Bounds on the width of the lowest band of a planar rotor in the potential 3 cos φ − 5 cos 3φ − 10 cos 6φ

A planar rotor has H = (n − g)² + V in units of its rotational constant, with V = 3 cos φ − 5 cos 3φ − 10 cos 6φ and n = −i d/dφ on functions of period 2π. A flux of g quanta threads its ring. Bound the width of the lowest band, Δ, which is the ground energy at g = ½ minus that at g = 0.

Bounds, including derived ones, are rounded outwards (lower ones down, upper ones up). The relative width of Δ's interval comes from the printed numbers.

Gauging g away makes ψ periodic at g = 0 and antiperiodic at g = ½. Let E₀ be the lowest periodic level, and E₊ and E₋ the lowest even and odd antiperiodic ones, so that Δ = min(E₊, E₋) − E₀. In z = cos φ, V = −320z⁶ + 480z⁴ − 20z³ − 180z² + 18z + 10. Each of these states has the sign of a known function G, so μₜ = ∫zᵗ Gψ dφ are moments of a positive measure (Handy and Bessis). Write (H − E)Gh = GR, with primes for d/dz. Then ∫GRψ = 0 for h = zᵗ is their recursion, and their Hankel minors are nonnegative.
For E₀, with G = 1 and μ₀ = 1:
  R = (z² − 1)h″ + zh′ + (−320z⁶ + 480z⁴ − 20z³ − 180z² + 18z + 10 − E)h
  −320μₜ₊₆ + 480μₜ₊₄ − 20μₜ₊₃ − 180μₜ₊₂ + 18μₜ₊₁ + [(t² + 10) − E]μₜ − t(t − 1)μₜ₋₂ = 0
  μ₆ = (10 − E + 18μ₁ − 180μ₂ − 20μ₃ + 480μ₄)/320
  μ₇ = (11μ₁ − Eμ₁ + 18μ₂ − 180μ₃ − 20μ₄ + 480μ₅)/320
  μ₈ = (26 − 3E + 54μ₁ − 512μ₂ − 2Eμ₂ − 24μ₃ + 1080μ₄ − 40μ₅)/640
  μ₄μ₆ − μ₅² = (10μ₄ − Eμ₄ + 18μ₁μ₄ − 180μ₂μ₄ − 20μ₃μ₄ + 480μ₄² − 320μ₅²)/320 ≥ 0
For E₊, with G = cos(φ/2) and μ₀ = 1:
  R = (z² − 1)h″ + (2z − 1)h′ + (−320z⁶ + 480z⁴ − 20z³ − 180z² + 18z + 10.25 − E)h
  −320μₜ₊₆ + 480μₜ₊₄ − 20μₜ₊₃ − 180μₜ₊₂ + 18μₜ₊₁ + [0.25(4t² + 4t + 41) − E]μₜ − tμₜ₋₁ − t(t − 1)μₜ₋₂ = 0
  μ₆ = (41 − 4E + 72μ₁ − 720μ₂ − 80μ₃ + 1920μ₄)/1280
  μ₇ = (−4 + 49μ₁ − 4Eμ₁ + 72μ₂ − 720μ₃ − 80μ₄ + 1920μ₅)/1280
  μ₈ = (107 − 12E + 200μ₁ − 2030μ₂ − 8Eμ₂ − 96μ₃ + 4320μ₄ − 160μ₅)/2560
  μ₄μ₆ − μ₅² = (41μ₄ − 4Eμ₄ + 72μ₁μ₄ − 720μ₂μ₄ − 80μ₃μ₄ + 1920μ₄² − 1280μ₅²)/1280 ≥ 0
For E₋, with G = sin(φ/2) and μ₀ = 1:
  R = (z² − 1)h″ + (2z + 1)h′ + (−320z⁶ + 480z⁴ − 20z³ − 180z² + 18z + 10.25 − E)h
  −320μₜ₊₆ + 480μₜ₊₄ − 20μₜ₊₃ − 180μₜ₊₂ + 18μₜ₊₁ + [0.25(4t² + 4t + 41) − E]μₜ + tμₜ₋₁ − t(t − 1)μₜ₋₂ = 0
  μ₆ = (41 − 4E + 72μ₁ − 720μ₂ − 80μ₃ + 1920μ₄)/1280
  μ₇ = (4 + 49μ₁ − 4Eμ₁ + 72μ₂ − 720μ₃ − 80μ₄ + 1920μ₅)/1280
  μ₈ = (107 − 12E + 232μ₁ − 2030μ₂ − 8Eμ₂ − 96μ₃ + 4320μ₄ − 160μ₅)/2560
  μ₄μ₆ − μ₅² = (41μ₄ − 4Eμ₄ + 72μ₁μ₄ − 720μ₂μ₄ − 80μ₃μ₄ + 1920μ₄² − 1280μ₅²)/1280 ≥ 0

An h with R > 0 contradicts this, and so excludes E. For G = sin(φ/2) and E = −7,
  h = −z⁸ + 3.5z⁶ + z⁵ − 2.5z⁴ − 0.2z³ + 0.83z² + 0.086z + 0.112
  h′ = −8z⁷ + 21z⁵ + 5z⁴ − 10z³ − 0.6z² + 1.66z + 0.086
  h″ = −56z⁶ + 105z⁴ + 20z³ − 30z² − 1.2z + 1.66
  R = 320z¹⁴ − 1600z¹² − 300z¹¹ + 2660z¹⁰ + 456z⁹ − 2204.85z⁸ − 198.52z⁷ + 1097.935z⁶ + 83.93z⁵ − 294.085z⁴ − 38.63z³ + 30.0855z² + 6.5315z + 0.358
R is positive for −1 < z < 1, with minimum 0.0068 at z ≈ −0.525. As h > 0 too, the local energy E + R/h exceeds E, and E₋ > −7 (Barta).
The table has the best bounds found as more moments are used, each with an exactly checked h. Diagonalization guides the search for E.

moments up to | E₀ | E₊ | E₋ | Δ | seconds
z⁶ | [−16.6, 12.9] | [−16.3, 13.1] | [−16.3, 13.2] | ≤ 29.7 | 0.1
z⁸ | [−15.8, 8.6] | [−14.1, 10.6] | [−15.3, 8.5] | ≤ 24.3 | 0.1
z¹⁰ | [−12.0, 8.5] | [−11.9, 9.7] | [−10.3, 8.5] | ≤ 20.5 | 0.2
z¹² | [−7.8, 2.2] | [−7.6, 2.3] | [−7.7, 3.5] | ≤ 10.1 | 0.2
z¹⁶ | [−6.2, −3.6] | [−5.4, −4.2] | [−5.9, −3.8] | ≤ 2 | 0.3
z²⁰ | [−5.13, −4.88] | [−4.85, −4.67] | [−5.07, −4.94] | ≤ 0.19 | 0.4
z²⁴ | [−5.007, −4.995] | [−4.778, −4.761] | [−5.0057, −4.9959] | ≤ 0.0111 | 0.7
z²⁸ | [−5.0020, −5.0005] | [−4.76940, −4.76895] | [−5.00130, −5.0002] | ≤ 0.0018 | 0.9
z³² | [−5.001273, −5.001213] | [−4.769183, −4.769150] | [−5.000819, −5.000797] | [0.000394, 0.000476] | 1
z⁴⁰ | [−5.001243093, −5.001243021] | [−4.769167626, −4.769167606] | [−5.000807394, −5.000807344] | [0.000435627, 0.000435749] | 2

The last interval for Δ has a width of 2.8×10⁻⁴ times its midpoint. At g = ½ the ground state is odd about φ = 0 in this gauge, and the first excitation energy lies in [0.231639718, 0.231639788].

The same method gives Δ as the moment of inertia is scaled, with V and the unit of energy kept. The factors 2 and 3 were not tried, as diagonalization gives too small a Δ there.

factor | Δ
0.5 | [0.0210351, 0.0210440]
1 | [0.000435627, 0.000435749]